Building the Kantorovich potential of three electrons on 11 sites of a square lattice

A finite lattice model has three electrons, at most one per site. The sites are A (0,0), B (1,0), C (2,0), D (0,1), E (1,1), F (2,1), G (0,2), H (1,2), J (2,2), K (3,2), L (2,3):

  A B C
  D E F
  G H J K
      L

The Coulomb pair energy 100/r is rounded to w = 100, 71, 50, 45, 35, 33, 32, 28 at squared distances r² = 1, 2, 4, 5, 8, 9, 10, 13. The mean occupations are ρ = A 0.15, B 0.45, C 0.25, D 0.3, E 0.2, F 0.2, G 0.55, H 0.2, J 0.15, K 0.2, L 0.35. A plan is a mixture of configurations (lists of occupied sites) with these means, and V is the least mean repulsion of any plan. No quantum state with these occupations has less.

The pair energies are
    B   C   D   E   F   G   H   J   K   L
A 100  50 100  71  45  50  45  35  28  28
B     100  71 100  71  45  50  45  35  32
C          45  71 100  35  45  50  45  33
D             100  50 100  71  45  32  35
E                 100  71 100  71  45  45
F                      45  71 100  71  50
G                         100  50  33  45
H                             100  50  71
J                                 100 100
K                                      71

Given any potential u on the sites, call a configuration's repulsion minus its sum of u its net energy. If c is the lowest of the 165 net energies, averaging gives V ≥ c + Σ u_i ρ_i. Start from the Fermi–Amaldi potential, 2/3 of Σ_{j≠i} w_ij ρ_j, rounded: u = A 112, B 103, C 104, D 122, E 145, F 123, G 93, H 134, J 125, K 88, L 83. The lowest are AHK, CDJ, with c = 123 − 112 − 134 − 88 = −211, so V ≥ −211 + 322.7 = 111.7.

If every lowest configuration has at most k electrons in a set S, but ρ(S) > k, raising u on S by δ gains δ(ρ(S) − k), until a fuller configuration ties. Each step scans many sets for an S with a large gain. It lists the configurations that are lowest, then one that ties with them soonest and its present net energy.
1. S = BGL has ρ = 1.35 but gets none from AHK, CDJ. AEL has 1 there, at 144 − 112 − 145 − 83 = −196, so δ = 15. Now u = (112, 118, 104, 122, 145, 123, 108, 134, 125, 88, 98), c = −211, V ≥ 131.95.
2. S = CEFGK has ρ = 1.4 but gets 1 from AEL, AHK, BGJ, CDJ, CDL. AFG has 2 there, at 140 − 112 − 123 − 108 = −203, so δ = 8. Now u = (112, 118, 112, 122, 153, 131, 116, 134, 125, 96, 98), c = −219, V ≥ 135.15.
3. S = BCDEFGH has ρ = 2.15 but gets at most 2 from AEL, AFG, AHK, BGJ, CDJ, CDL. CDH has 3 there, at 161 − 112 − 122 − 134 = −207, so δ = 12. Now u = (112, 130, 124, 134, 165, 143, 128, 146, 125, 96, 98), c = −243, V ≥ 136.95.
4. S = ABDEGHL has ρ = 2.2 but gets at most 2 from AFG, BGJ, CDH, CDJ, CDL. BGL has 3 there, at 122 − 130 − 128 − 98 = −234, so δ = 9. Now u = (121, 139, 124, 143, 174, 143, 137, 155, 125, 96, 107), c = −261, V ≥ 138.75.
5. S = EFHJKL has ρ = 1.3 but gets 1 from AFG, BGJ, BGL, CDH, CDL. AEL has 2 there, at 144 − 121 − 174 − 107 = −258, so δ = 3. Now u = (121, 139, 124, 143, 177, 146, 137, 158, 128, 99, 110), c = −264, V ≥ 139.65.
6. S = ABDK has ρ = 1.1 but gets 1 from AEL, AFG, AFH, BGJ, BGL, CDH, CDL, DFL, EGK. BGK has 2 there, at 113 − 139 − 137 − 99 = −262, so δ = 2. Now u = (123, 141, 124, 145, 177, 146, 137, 158, 128, 101, 110), c = −266, V ≥ 139.85.
7. S = BCEF has ρ = 1.1 but gets 1 from AEL, AFG, AFH, BGJ, BGK, BGL, CDH, CDL, DFL, EGK. BFG has 2 there, at 161 − 141 − 146 − 137 = −263, so δ = 3. Now u = (123, 144, 127, 145, 180, 149, 137, 158, 128, 101, 110), c = −269, V ≥ 140.15.

The lowest configurations can now be mixed into ρ, and such a plan attains the bound:
probability | configuration | repulsion | sum of u
0.15 | BGJ | 45 + 45 + 50 = 140 | 409
0.15 | CDH | 45 + 45 + 71 = 161 | 430
0.1 | AEL | 71 + 28 + 45 = 144 | 413
0.1 | BFG | 71 + 45 + 45 = 161 | 430
0.1 | BGK | 45 + 35 + 33 = 113 | 382
0.1 | BGL | 45 + 32 + 45 = 122 | 391
0.1 | CDL | 45 + 33 + 35 = 113 | 382
0.1 | EGK | 71 + 45 + 33 = 149 | 418
0.05 | AFH | 45 + 45 + 71 = 161 | 430
0.05 | DFL | 50 + 35 + 50 = 135 | 404
Hence V = 0.15·140 + 0.15·161 + 0.1·144 + 0.1·161 + 0.1·113 + 0.1·122 + 0.1·113 + 0.1·149 + 0.05·161 + 0.05·135 = 140.15, which is 102.13 below the mean field, Σ_{i<j} w_ij ρ_i ρ_j ≈ 242.28. Relative to that 102.13, the gap was 28% initially, 4.9% after step 2, 1.4% after step 4 and 0.29% after step 6.